Finite-size gap criteria for a 4-state chain with a matrix-product ground state

On an infinite chain with the states |0⟩, |1⟩, |2⟩, |3⟩, Ω has amplitudes ⋯A(s₁)A(s₂)⋯, where
A(0) = [[1,−1], [0,0]]
A(1) = [[1,1], [0,1]]
A(2) = [[1,1], [0,0]]
A(3) = [[1,0], [1,1]]
In H = Σhᵢ, each h projects 2 adjacent sites on the kernel of their density matrix in Ω. Bound the bulk gap Δ.

All bounds are rounded outwards (lower ones down, upper ones up). The percentage width comes from the printed bounds, as does the percentage after “at least”, which is rounded down.

The entries of A(s₁)A(s₂) give the 2-site states that occur in Ω:
(1,1): |00⟩ + |01⟩ + |02⟩ + |10⟩ + |11⟩ + |12⟩ + 2|13⟩ + |20⟩ + |21⟩ + |22⟩ + 2|23⟩ + |30⟩ + |31⟩ + |32⟩ + |33⟩
(1,2): −|00⟩ + |02⟩ − |03⟩ − |10⟩ + 2|11⟩ + |12⟩ + |13⟩ − |20⟩ + 2|21⟩ + |22⟩ + |23⟩ − |30⟩ + |31⟩ + |32⟩
(2,1): |13⟩ + |30⟩ + |31⟩ + |32⟩ + 2|33⟩
(2,2): |11⟩ + |13⟩ − |30⟩ + 2|31⟩ + |32⟩ + |33⟩
They span 4 of 16 dimensions. Products of length 1 span all 2×2 matrices and 2 sites have exactly 4 zero-energy states. So on any longer stretch those differ only by their end indices, and Ω is the infinite chain's only one. The range of h is the orthogonal complement, spanned by these vectors:
|00⟩ − |10⟩
|00⟩ − |20⟩
|02⟩ − |12⟩
|02⟩ − |22⟩
|00⟩ − |01⟩ − |03⟩
|01⟩ − |02⟩ − |03⟩
|01⟩ + |02⟩ − |23⟩
|01⟩ − |13⟩ + |32⟩
|02⟩ − |03⟩ − |21⟩
|01⟩ − |30⟩ − |31⟩ + |33⟩
|01⟩ + |11⟩ − |13⟩ − |32⟩ + |33⟩
|02⟩ − |03⟩ − |11⟩ + |31⟩ − |32⟩

H² is H plus anticommutators, and only those of overlapping terms can be negative. Projectors obey {h₁,h₂} ≥ −c(h₁ + h₂), where c² is the largest eigenvalue x < 1 of h₁h₂. Its distinct blocks with such an x above 0:
On the 64 states connected to |000⟩ h₁ and h₂ have ranks 48 and 48; x = 0.167
So c ≤ 0.409: H² ≥ (1 − 2c)H gives Δ ≥ 0.182.

Finite-size criteria. Let εₘ be the least nonzero level of m consecutive terms. Here ε₄ ≥ 0.4146, so for weights wⱼ the translates of (Σwⱼhⱼ)² sum to at least ε₄(Σwⱼ)²H/4, by Cauchy–Schwarz. That sum counts the products of terms n apart with weight qₙ = Σwⱼwⱼ₊ₙ. Compared with q₁H², it lacks only products of commuting terms, which are ≥ 0, and h² = h bounds its excess.
Knabe's flat weights: w = (1, 1, 1, 1), q = (4, 3, 2, 1), so 3H² + H ≥ (4²/4)·0.4146H, and Δ ≥ 0.219.
Gosset and Mozgunov's j(m + 1 − j): w = (2, 3, 3, 2), q = (26, 21, 12, 4), so 21H² + 5H ≥ (10²/4)·0.4146H, and Δ ≥ 0.255.

The transfer map E(X) = ΣA(s)XA(s)ᵀ is [[4,1,1,3], [1,2,0,1], [1,0,2,1], [1,1,1,2]] on X₁₁,X₁₂,X₂₁,X₂₂. From (x − 1)²(x − 2)(x − 6) = 0 its top eigenvalue is λ = 6, with left eigenvector L = [[2,1], [1,2]] and right R = [[14,5], [5,6]]. The next in modulus is 2, so the correlation length is 0.910.

One site has density matrix [[20,15,16,26], [15,94,71,95], [16,71,60,68], [26,95,68,126]]/300. A single mode Σₓe^(ikx)(Oₓ − ⟨O⟩)Ω is orthogonal to Ω, so Δ is at most its energy f/S, where f and S are the Fourier sums over all x of ⟨O₀†HOₓ⟩ and of the connected Cₓ = ⟨O₀†Oₓ⟩. Cₓ and S come from unrounded values. The 9 best distinct bounds from the |s⟩⟨t|, with k the best multiple of π/2 or π/3 for each O:
O | ⟨O⟩ | C₀, C₁, C₂ | f | k | S | Δ ≤
|0⟩⟨0| | 1/15 | 14/225, 1/150, 1/900 | 0.0739 − 0.00422 cos k | 0 | 88/1125 | 0.891
|0⟩⟨1| | 1/20 | 373/1200, 3/400, 13/5400 | 0.387 − 0.108 cos k | 0 | 997/3000 | 0.840
|0⟩⟨2| | 4/75 | 0.197, 34/5625, 1/625 | 0.2326 − 0.07351 cos k | 0 | 0.2134 | 0.746
|0⟩⟨3| | 13/150 | 0.412, −0.00584, −0.00297 | 0.5748 − 0.1515 cos k | 0 | 0.3916 | 1.09
|1⟩⟨0| | 1/20 | 77/1200, 3/400, 13/5400 | 0.0914 + 0.0000816 cos k | 0 | 257/3000 | 1.07
|1⟩⟨3| | 19/60 | 0.320, 21/400, 0.0145 | 0.466 + 0.0216 cos k | 0 | 0.467 | 1.05
|3⟩⟨1| | 19/60 | 767/3600, 21/400, 0.0145 | 0.2036 − 0.008950 cos k | 0 | 0.3599 | 0.541
|3⟩⟨2| | 17/75 | 836/5625, 0.0303, 0.00631 | 0.137 − 0.0226 cos k | 0 | 0.227 | 0.504
|3⟩⟨3| | 21/50 | 609/2500, −62/1875, −0.00788 | 0.2746 − 0.1426 cos k | 0 | 0.1574 | 0.839
Optimizing a plane wave of one tensor B that replaces the A's on 1, 2, 3, 4 sites (12, 48, 192, 768 parameters, 3 s) gives Δ ≤ 0.3221, 0.3204, 0.3203, 0.3202 at k = 0.

The lower bounds from each length follow. A semidefinite program also finds a γ for which H² − γH splits into positive m-term pieces and positive distant products, so Δ ≥ γ.
m | largest matrix | εₘ ≥ | Knabe | Gosset–Mozgunov | unknowns in the program | γ | seconds
2 | 64 | 0.5913 | 0.1826 | 0.1826 | 78 | 0.292 | 0.04
3 | 256 | 0.4691 | 0.203 | 0.234 | 1830 | 0.3164 | 4
4 | 1024 | 0.4146 | 0.219 | 0.255 | – | not run | 1

So 0.3164 ≤ Δ ≤ 0.3202, a width of 1.2% of the upper bound. The level ε₄ exceeds Δ by at least 29%.

Multiplying A(1) by t and rebuilding h gives these brackets, from γ on 3 terms and B on 3 sites:
t | correlation length | Δ
1/3 | 0.740 | 0.352 to 0.365
1/2 | 0.772 | 0.353 to 0.362
1 | 0.910 | 0.316 to 0.321
2 | 1.23 | 0.145 to 0.152
3 | 1.55 | 0.0443 to 0.0594